Relaxation rate of a facilitated spin chain

In equilibrium the sites of an infinite chain independently hold 0 or 1, with probabilities 1/2 and 1/2. Site i is redrawn at rate 1 if at least one of the sets {i − 1} and {i + 1, i + 2, i + 3} holds only 1's, and is frozen otherwise. Bound the generator's gap Δ.

All bounds are rounded outwards (lower ones down, upper ones up). The percentage width comes from the printed bounds.

Minus the generator is H = Σhᵢ, where hᵢ = g(1 − average over site i), and the rate g depends on the context, which is written with a dot for that site. A site with 111 on its right is always mobile, so that string can spread to free any site, and only constants are invariant.

On 2 free sites (in parentheses) between fixed ones, the nonzero blocks of H are
0(00,01,10,11)111 (and 7 more with this spectrum): [[1,−1,0,0], [−1,2,0,−1], [0,0,1,−1], [0,−1,−1,2]]/2, characteristic polynomial x(x − 1)(2x² − 4x + 1), eigenvalues 0, (2 − √2)/2, 1, (2 + √2)/2
0(01,10,11)110: [[1,0,−1], [0,1,−1], [−1,−1,2]]/2, eigenvalues 0, 1/2, 3/2
0(10,11)000 (and 5 more with this spectrum): [[1,−1], [−1,1]]/2, eigenvalues 0, 1
1(00,01,10,11)111: [[2,−1,−1,0], [−1,2,0,−1], [−1,0,2,−1], [0,−1,−1,2]]/2, eigenvalues 0, 1 (×2), 2

On 3 free sites, the slowest blocks of H are
0(000,001,010,011,100,101,110,111)111: [[1,−1,0,0,0,0,0,0], [−1,2,0,−1,0,0,0,0], [0,0,1,−1,0,0,0,0], [0,−1,−1,3,0,0,0,−1], [0,0,0,0,2,−1,−1,0], [0,0,0,0,−1,2,0,−1], [0,0,0,0,−1,0,2,−1], [0,0,0,−1,0,−1,−1,3]]/2, characteristic polynomial x(x − 1)²(4x² − 8x + 1)(4x³ − 16x² + 17x − 4), eigenvalues 0, (2 − √3)/2, 0.329, 1 (×2), 1.26, …
1(000,001,010,011,100,101,110,111)000 (and 5 more with this spectrum): [[1,0,0,0,−1,0,0,0], [0,1,0,0,0,−1,0,0], [0,0,2,−1,0,0,−1,0], [0,0,−1,2,0,0,0,−1], [−1,0,0,0,2,0,−1,0], [0,−1,0,0,0,2,0,−1], [0,0,−1,0,−1,0,3,−1], [0,0,0,−1,0,−1,−1,3]]/2, characteristic polynomial x(x − 1)²(2x² − 4x + 1)(2x³ − 8x² + 8x − 1), eigenvalues 0, 0.145, (2 − √2)/2, 1 (×2), 1.40, …

Upper bounds. A test function Σₓe^(ikx)uₓ gives Δ ≤ f/S, its Dirichlet form over its variance, per site. Below, [w] is 1 where the string w occurs and 0 elsewhere. For u = [000000] at k = 0, f sums probability × rate × |change|² over one direction of each move that contributes: 00000(1→0)111 1/512 × 1/2 × 1; 1(1→0)00000 1/128 × 1/2 × 1. S is the Fourier sum of the covariances at all distances. The best few distinct bounds from each length of string, with k the best multiple of π/2 or π/3 for each u:
u | mean | covariance at distance 0, 1, … | k | S | f | Δ ≤
[0] | 1/2 | 1/4 | 0 | 1/4 | 9/64 | 9/16
[00] | 1/4 | 3/16, 1/16 | 0 | 5/16 | 5/64 | 1/4
[01] | 1/4 | 3/16, −1/16 | π | 5/16 | 1/8 | 2/5
[000] | 1/8 | 7/64, 3/64, 1/64 | 0 | 15/64 | 5/128 | 1/6
[001] | 1/8 | 7/64, −1/64, −1/64 | π/2 | 9/64 | 7/128 | 7/18
[0000] | 1/16 | 15/256, 7/256, 3/256, 1/256 | 0 | 37/256 | 5/256 | 5/37
[00000] | 1/32 | 31/1024, 15/1024, 7/1024, 3/1024, … | 0 | 83/1024 | 5/512 | 10/83
[000000] | 1/64 | 63/4096, 31/4096, 15/4096, 7/4096, … | 0 | 177/4096 | 5/1024 | 20/177
Optimizing u on 2, 3, 7, 9 sites (2, 4, 64, 256 parameters, 0.5 s) gives Δ ≤ 0.236, 0.152, 0.0724, 0.0622 at k = 0.

Lower bounds. Let εₘ be the least nonzero level of m consecutive terms with the worst fixed boundary. Terms more than 3 apart commute, so their products are ≥ 0, and ‖h‖ ≤ 1. Squaring the block and adding its translates, as Knabe did, then gives Δ ≥ (mεₘ − 3²)/(m − 3), which no length below makes positive. More flexibly, a semidefinite program makes Σᵢⱼhᵢhⱼ/(m − |i − j|) − γΣhᵢ/m + Y⊗1 − 1⊗Y ≥ 0 on the block, where Y acts on the excited states of m − 1 terms, within each class of strings that they connect. Over all translates Y cancels and only distant products are missing, so H² ≥ γH and Δ ≥ γ.
m | largest matrix | εₘ ≥ | that boundary | unknowns in Y | γ | seconds
4 | 16 | 0.0654 | 0…111 | 331 | fails (≈ −0.25) | 0.1
5 | 32 | 0.0408 | 0…111 | 1635 | 0.00204 | 2
6 | 64 | 0.0296 | 0…111 | 7315 | 0.00902 | 72
7 | 128 | 0.0236 | 0…111 | – | not run | 0.2
8 | 256 | 0.0200 | 0…111 | – | not run | 0.8

What mattered at m = 5. Each version of that inequality is limited by a worst block state (uncertified), whose products at distance 0, 1, … add up to about the best γ, in units of its energy. With Y = 0 it has 48, 5, 10, 36, 1% of its energy on successive terms (averaged over degenerate states), whereas Y forces equal shares.
version | % of its energy in the leading contexts | products by distance | γ
Y = 0 | 0·111: 50, 1·100: 12, 1·000: 11, 1·101: 10, the rest: 17 | 1.000, −0.034, −0.439, −1.434, 0.001 | none
no products beyond distance 3 | 1·000: 54, 0·111: 26, 1·100: 8, 1·001: 3, the rest: 9 | 1.000, −0.909, 0.138, −0.397 | none
full | 0·111: 70, 1·000: 16, 1·100: 4, 1·001: 2, the rest: 8 | 1.0000, −0.7819, 0.0570, −0.3058, 0.0327 | 0.00204

So 0.00902 ≤ Δ ≤ 0.0622, a width of 85% of the upper bound.